The quantum defect of the 1s np series around a charge 2 with an inner particle of mass 3 and charge −1

In atomic units and in the continuum, with a fixed centre, H = p₁²/6 + p₂²/2 − 2/r₁ − 2/r₂ + 1/r₁₂. Write its levels with L = 1 and odd parity as −6 + εₙ, for n = 2, 3, …, and bound εₙ.

Final and intermediate bounds are rounded outwards (lower ones down, upper ones up), with their coefficients rounded in the safe direction. Gaps come from the printed bounds.

1. Projection. Let P put particle 1 in e^(−6r), at −6. States orthogonal to P lie above −3/2 − 2 = −7/2 even without repulsion. As ⟨r₁²⟩ = 1/12 ≤ 0.289², Pr₁₂P ≤ √(r² + 0.289²)P, with r = r₂. By Cauchy–Schwarz 1/r₁₂ ≥ P(Pr₁₂P)⁻¹P, so the εₙ lie above the p levels of V = −2/r + 1/√(r² + 0.289²).

2. Tangents. With y = r/0.289, the repulsion is 0.289f(y)/r², where f = y²/√(1 + y²). Its slope y(y² + 2)/(1 + y²)^(3/2) rises until y = √2 and then stays above 1, so f lies above its tangents of slope at most 1, whose coefficients are rounded down here. Each gives a Coulomb potential with a 1/r² term, which is solved by lowering ℓ and n by some δ. The rows include the best of six tangents tried.
At y = 8/15, the line 0.836y − 0.196 gives V ≥ −1.164/r − 0.0567/r², δ = 1.5 − √(1.5² − 0.1134) ≤ 0.0383 and ε₂ ≥ −1.164²/(2·1.9617²) ≥ −0.17604.
At y = 3/4, the line 0.984y − 0.288 gives V ≥ −1.016/r − 0.0833/r², δ = 1.5 − √(1.5² − 0.1666) ≤ 0.0567 and ε₂ ≥ −1.016²/(2·1.9433²) ≥ −0.13668.
At y² = (√5 − 1)/2, the line y − 0.301 gives V ≥ −1/r − 0.0870/r², δ = 1.5 − √(1.5² − 0.174) ≤ 0.0592 and ε₂ ≥ −1²/(2·1.9408²) ≥ −0.13275.

3. Trial states. The cloud of e^(−6r) has the potential 1/r − (6 + 1/r)e^(−12r) < 1/r. So outer orbitals of charge 1 give εₙ ≤ −1/(2n²), by min–max. For re^(−r/2) the exponential term takes off a further (1/13)⁵·(6 + 13/4) ≥ 0.000024, so ε₂ ≤ −1/8 − 0.000024 ≤ −0.12502.

Result: −0.13275 ≤ ε₂ ≤ −0.12502. Relative to the fully screened binding energy, 1/8, the gaps are 40.8% (slope 0.836), 9.3% (slope 0.984) and 6.2% (slope 1). Higher up, with the best of these lines each time:
−0.0579 ≤ −1²/(2·2.9408²) ≤ ε₃ ≤ −1/18 ≤ −0.0555
−0.03220 ≤ −1²/(2·3.9408²) ≤ ε₄ ≤ −1/32 = −0.03125
−0.01417 ≤ −1²/(2·5.9408²) ≤ ε₆ ≤ −1/72 ≤ −0.01388
−0.0012575 ≤ −1²/(2·19.9408²) ≤ ε₂₀ ≤ −1/800 = −0.00125
Every member's quantum defect lies between 0 and 0.0592.

Second case. With a fixed centre, H = p₁²/6 + p₂²/2 − 3/r₁ − 3/r₂ + 1/r₁₂. Write its levels with L = 1 and odd parity as −27/2 + εₙ, for n = 2, 3, …, and bound εₙ.

1. Projection. Let P put particle 1 in e^(−9r), at −27/2. States orthogonal to P lie above −27/8 − 9/2 = −63/8 even without repulsion. As ⟨r₁²⟩ = 1/27 ≤ 0.193², Pr₁₂P ≤ √(r² + 0.193²)P, with r = r₂. By Cauchy–Schwarz 1/r₁₂ ≥ P(Pr₁₂P)⁻¹P, so the εₙ lie above the p levels of V = −3/r + 1/√(r² + 0.193²).

2. Tangents. With y = r/0.193, the repulsion is 0.193f(y)/r², where f = y²/√(1 + y²).
At y = 8/15, the line 0.836y − 0.196 gives V ≥ −2.164/r − 0.0379/r², δ = 1.5 − √(1.5² − 0.0758) ≤ 0.0255 and ε₂ ≥ −2.164²/(2·1.9745²) ≥ −0.6006.
At y = 3/4, the line 0.984y − 0.288 gives V ≥ −2.016/r − 0.0556/r², δ = 1.5 − √(1.5² − 0.1112) ≤ 0.0376 and ε₂ ≥ −2.016²/(2·1.9624²) ≥ −0.5277.
At y² = (√5 − 1)/2, the line y − 0.301 gives V ≥ −2/r − 0.0581/r², δ = 1.5 − √(1.5² − 0.1162) ≤ 0.0393 and ε₂ ≥ −2²/(2·1.9607²) ≥ −0.5203.

3. Trial states. The cloud of e^(−9r) has the potential 1/r − (9 + 1/r)e^(−18r) < 1/r. So outer orbitals of charge 2 give εₙ ≤ −2/n², by min–max. For re^(−r) the exponential term takes off a further (1/10)⁵·(9 + 5) = 0.00014, so ε₂ ≤ −1/2 − 0.00014 ≤ −0.5001.

Result: −0.5203 ≤ ε₂ ≤ −0.5001. Relative to the fully screened binding energy, 1/2, the gaps are 20.1% (slope 0.836), 5.5% (slope 0.984) and 4.0% (slope 1). Higher up, with the best of these lines each time:
−0.2282 ≤ −2²/(2·2.9607²) ≤ ε₃ ≤ −2/9 ≤ −0.2222
−0.1275 ≤ −2²/(2·3.9607²) ≤ ε₄ ≤ −1/8 = −0.125
−0.05630 ≤ −2²/(2·5.9607²) ≤ ε₆ ≤ −1/18 ≤ −0.05555
−0.005020 ≤ −2²/(2·19.9607²) ≤ ε₂₀ ≤ −1/200 = −0.005
Every member's quantum defect lies between 0 and 0.0393.

Third case. With a fixed centre, H = p₁²/6 + p₂²/2 − 4/r₁ − 4/r₂ + 1/r₁₂. Write its levels with L = 1 and odd parity as −24 + εₙ, for n = 2, 3, …, and bound εₙ.

1. Projection. Let P put particle 1 in e^(−12r), at −24. States orthogonal to P lie above −6 − 8 = −14 even without repulsion. As ⟨r₁²⟩ = 1/48 ≤ 0.145², Pr₁₂P ≤ √(r² + 0.145²)P, with r = r₂. By Cauchy–Schwarz 1/r₁₂ ≥ P(Pr₁₂P)⁻¹P, so the εₙ lie above the p levels of V = −4/r + 1/√(r² + 0.145²).

2. Tangents. With y = r/0.145, the repulsion is 0.145f(y)/r², where f = y²/√(1 + y²).
At y = 8/15, the line 0.836y − 0.196 gives V ≥ −3.164/r − 0.0285/r², δ = 1.5 − √(1.5² − 0.057) ≤ 0.0192 and ε₂ ≥ −3.164²/(2·1.9808²) ≥ −1.2758.
At y = 3/4, the line 0.984y − 0.288 gives V ≥ −3.016/r − 0.0418/r², δ = 1.5 − √(1.5² − 0.0836) ≤ 0.0282 and ε₂ ≥ −3.016²/(2·1.9718²) ≥ −1.1698.
At y² = (√5 − 1)/2, the line y − 0.301 gives V ≥ −3/r − 0.0437/r², δ = 1.5 − √(1.5² − 0.0874) ≤ 0.0295 and ε₂ ≥ −3²/(2·1.9705²) ≥ −1.1590.

3. Trial states. The cloud of e^(−12r) has the potential 1/r − (12 + 1/r)e^(−24r) < 1/r. So outer orbitals of charge 3 give εₙ ≤ −9/(2n²), by min–max. For re^(−3r/2) the exponential term takes off a further (1/9)⁵·(12 + 27/4) ≥ 0.00031, so ε₂ ≤ −9/8 − 0.00031 ≤ −1.1253.

Result: −1.1590 ≤ ε₂ ≤ −1.1253. Relative to the fully screened binding energy, 9/8, the gaps are 13.4% (slope 0.836), 4.0% (slope 0.984) and 3.0% (slope 1). Higher up, with the best of these lines each time:
−0.5100 ≤ −3²/(2·2.9705²) ≤ ε₃ ≤ −1/2 = −0.5
−0.2855 ≤ −3²/(2·3.9705²) ≤ ε₄ ≤ −9/32 ≤ −0.2812
−0.1263 ≤ −3²/(2·5.9705²) ≤ ε₆ ≤ −1/8 = −0.125
−0.011284 ≤ −3²/(2·19.9705²) ≤ ε₂₀ ≤ −9/800 = −0.01125
Every member's quantum defect lies between 0 and 0.0295.